Ground state of 6 particles with the Yukawa repulsion exp(−2r)/r on a cone

6 identical classical particles lie on the cone z = 4ρ, ρ ≤ 1 (ρ is the distance from the z axis). Each of the 15 pairs adds v = exp(−2r)/r, with r the straight-line distance. Enclose the lowest energy E₀ over all configurations.

Bounds, including the cost of any other n, are rounded outwards (lower ones down, upper ones up). Gaps come from the printed bounds, and shares of the gap are rounded so that they add up.

The tangent in r² at r = 3.29 gives v ≥ 0.0020206 − 0.00014771r² (rounded outwards). All points lie in a ball of squared radius 289/64, so Σ_pairs r² ≤ 162.5625, and E₀ ≥ 0.006. A regular 6-gon at ρ = 1 has the distances 1, 1.732, 2. Unrounded, they give v = 0.1353, 0.01807, 0.009158, so E₀ ≤ 0.948.

The best of 600 numerical descents (point group Cs), with its particles grouped by place on the meridian, and with distances and energies from the unrounded positions:
particles | ρ | z | azimuths φ (°) | nearest r | Σv within
1 | 0 | 0 | – | 1.629 | 0
1 | 0.395 | 1.581 | 0 | 1.471 | 0
1 | 0.653 | 2.612 | 180 | 1.471 | 0
3 | 1 | 4 | 0 112 248 | 1.663 | 0.056672
Pairs between rows add 0.023589 (1 with 2), 0.001701 (1 with 3), 0.000191 (1 with 4), 0.035884 (2 with 3), 0.006050 (2 with 4), 0.046597 (3 with 4). The total, verified and rounded up, gives E₀ ≤ 0.17069.

Let K(x, x′) = Σ_m K_m(s, s′) cos m(φ − φ′), s being the place on the meridian. If each K_m is a positive semidefinite form in a few functions of s, then Σ_ij K, with i = j included, is a sum of squares. Subtracting it and sharing the one-body terms among the pairs gives E₀ ≥ 15 min [v − 2K(x, x′) + W(x) + W(x′)] with W = −K(x, x)/5. With functions adapted to the trial configuration above, a semidefinite program picks K at sampled positions, and the minimum is then bounded rigorously on small cells that cover all positions. Its dual, the relaxed optimum, is a pair distribution that no configuration need have. The table gives its (uncertified) particle count and mean z in zones cut midway between the rows above, omitting zones with under 0.01 and merging neighbours whose means nearly coincide. Gaps are relative to 6a|v′(a)| = 0.577, with a = 1.65 the median nearest distance.
functions for m = 0, 1, … | relaxed optimum | lower bound | gap | seconds
3 1 | 0.81 at ≈0, 1.75 at 1.68, 3.44 at 3.93 | 0.0929 | 13% | 4.1
5 2 | 0.93 at 0.04, 0.61 at 1.48, 1 at 2.37, 3.46 at 4 | 0.1537 | 2.9% | 4.1
7 3 2 1 | 1 at ≈0, 0.98 at 1.59, 1.02 at 2.64, 3 at 4 | 0.16839 | 0.40% | 4.7
9 6 4 3 1 | 1 at ≈0, 1 at 1.59, 1 at 2.62, 3 at 4 | 0.17010 | 0.10% | 6.1
12 10 7 6 4 3 1 | 1 at ≈0, 1 at 1.58, 1 at 2.61, 3 at 4 | 0.17047 | 0.038% | 5.3

Of the best kernel's gap of 0.00022 (with shares from unrounded values), 49% is the trial's Σ_ij K, led by m = 2 (26%), m = 1 (18%) and m = 5 (5%). Passing from sampled positions to whole cells loses 50%, and the rest is pairs above the minimum.

The number n of particles with z < 0.75 is 1 in the trial and 1 in the best kernel's relaxed optimum. Once n is fixed, pairs with two, one or no particles there can have separate minima. For n = 1 a new kernel gives 5 × 0.02219233 + 10 × 0.00595245 ≥ 0.17048. One more kernel is made for n = 0 and one for n = 2 to 6 together (19 s in all), and each n takes the best bound from any kernel, the earlier ones included:
n | E, at least
0 | 0.21888
1 | 0.17048
2 | 0.36130
3 | 0.95051
4 to 6 | 1.47911
Every ground state thus has n = 1, and any other n costs at least 0.048 more. In all, 0.17048 ≤ E₀ ≤ 0.17069, a gap of 0.036% against the tangent's 29%.